The Lipkin–Meshkov–Glick model with 100 fermions: bounds from sums of squares

100 fermions occupy two 100-fold levels a distance 250 apart, in the multiplet of largest quasi-spin. They have the pair-scattering term −(S₊² + S₋²)/2, an exchange term −2 (S_x² + S_y²) and a one-body mixing −25 S_x. On the 101 states of S = 50, with [S_x, S_y] = iS_z,
H = −3 S_x² − S_y² − 25 S_x + 250 S_z.
Bound the lowest eigenvalue E.

Bounds are rounded outwards (lower ones down, upper ones up). Gaps and percentages come from the printed numbers, unless stated otherwise.

A coherent state along the unit vector n has ⟨S_x²⟩ = 2475 n_x² + 25, so ⟨H⟩ = −7425 n_x² − 2475 n_y² − 1250 n_x + 12500 n_z − 100. At n = (0.665, 0, −√0.557775), E ≤ −13550.31. At the unrounded minimum the curvatures of ⟨H⟩/S are 168.8 and 235.6, so harmonic fluctuations would lower its −13550.313 by (√235.6 − √168.8)²/4, to −13551.702 (uncertified). With m the projection on the unrounded best n, the states m = 49 and 48 lie 202 and 404 above m = 50, and |⟨50|H|48⟩| ≈ 23.7. Mixing m ≥ 48 gives E ≤ −13551.708, m ≥ 46 gives E ≤ −13551.745 and m ≥ 42 gives E ≤ −13551.746.

Berezin–Lieb. H is an integral over coherent-state projectors, which resolve the identity, of a function found by S_x → 51 n_x and S_x² → 51·51.5 n_x² − 25.5. So E is at least that function's minimum on the sphere. The function is −7879.5 n_x² − 2626.5 n_y² − 1275 n_x + 12750 n_z + 102. Adding 8804.028 (n² − 1) and completing squares, E ≥ 102 − 8804.028 − 637.5²/924.528 − 6375²/8804.028 ≥ −13757.76.

Real squares. Adding 3.365 times the Casimir S_x² + S_y² + S_z² = 2550 gives H + 8580.75 = 0.365 S_x² + 2.365 S_y² + 3.365 S_z² − 25 S_x + 250 S_z. Completing each square, E ≥ −8580.75 − 12.5²/0.365 − 125²/3.365 ≥ −13652.23. Equality would need the sharp values S_x ≈ 34.2, S_y = 0 and S_z ≈ −37.1, against ΔS_x ΔS_y ≥ |⟨S_z⟩|/2 ≈ 18.55.

Complex squares are positive too, and bring in the commutators:
A = 0.33731 S_x − 0.2997 iS_y − 11.1855, A†A = 0.1137780361 S_x² + 0.08982009 S_y² − 7.54596201 S_x + 0.101091807 S_z + 125.11541025,
B = 3.33731 S_z − 2.629 iS_y + 124.85015, B†B = 6.911641 S_y² + 11.1376380361 S_z² − 8.77378799 S_x + 833.327308193 S_z + 15587.5599550225.
With 3.33731 times the Casimir,
H + 8510.1405 = 0.33731 S_x² + 2.33731 S_y² + 3.33731 S_z² − 25 S_x + 250 S_z = A†A/0.33731 + B†B/3.33731 + r S_y² − 11.1855²/0.33731 − 124.85015²/3.33731,
where r = 2.33731 − 0.2997²/0.33731 − 2.629²/3.33731 ≈ 4.9×10⁻⁶ > 0. So E ≥ −8510.1405 − 11.1855²/0.33731 − 124.85015²/3.33731 ≥ −13551.758.

Diagonalization gives E ≤ −13551.74693, which is about 1.43 below the best coherent state's −13550.313. Gaps are shares of that 1.43. The ground state's unrounded moments give ⟨A†A/0.33731⟩ ≈ 0.0091, ⟨B†B/3.33731⟩ ≈ 0.0014 and ⟨r S_y²⟩ ≈ 0.00010. The harmonic estimate is too high by 3.1%. The best sums of squares of polynomials of degree d in the spin give these bounds, beside the (uncertified) moments of their dual solutions. Each row has its own certificate, which isn't printed, so d = 1 can beat the rounded squares above.
d | operators | E ≥ | gap | ⟨S_x²⟩ | ⟨S_y²⟩ | ⟨S_z²⟩ | ⟨S_x⟩ | ⟨S_z⟩ | time
1 | 4 | −13551.75739 | 0.73% | 1116.34 | 21.05 | 1412.61 | 33.16 | −37.41 | 30 ms
2 | 9 | −13551.74694 | 0.00070% | 1116.37 | 21.08 | 1412.55 | 33.16 | −37.41 | 60 ms
exact | – | −13551.74694 | – | 1116.37 | 21.08 | 1412.55 | 33.16 | −37.41 | –

For other spins, with the linear terms multiplied by S/50, the energy, that scale and each method's gap are below. The row S = 50 uses the figures above, and the others unrounded ones.
S | E ≤ | scale | Berezin–Lieb | real squares | d = 1 | d = 2
25/2 | −860.11 | 0.490 | 10882% | 5022% | 3.1% | ≤0.01%
25 | −3405.17 | 0.795 | 13103% | 6274% | 1.5% | ≤0.01%
50 | −13551.74 | 1.43 | 14407% | 7027% | 0.73% | 0.00070%
100 | −54070.57 | 2.72 | 15048% | 7408% | 0.36% | ≤0.01%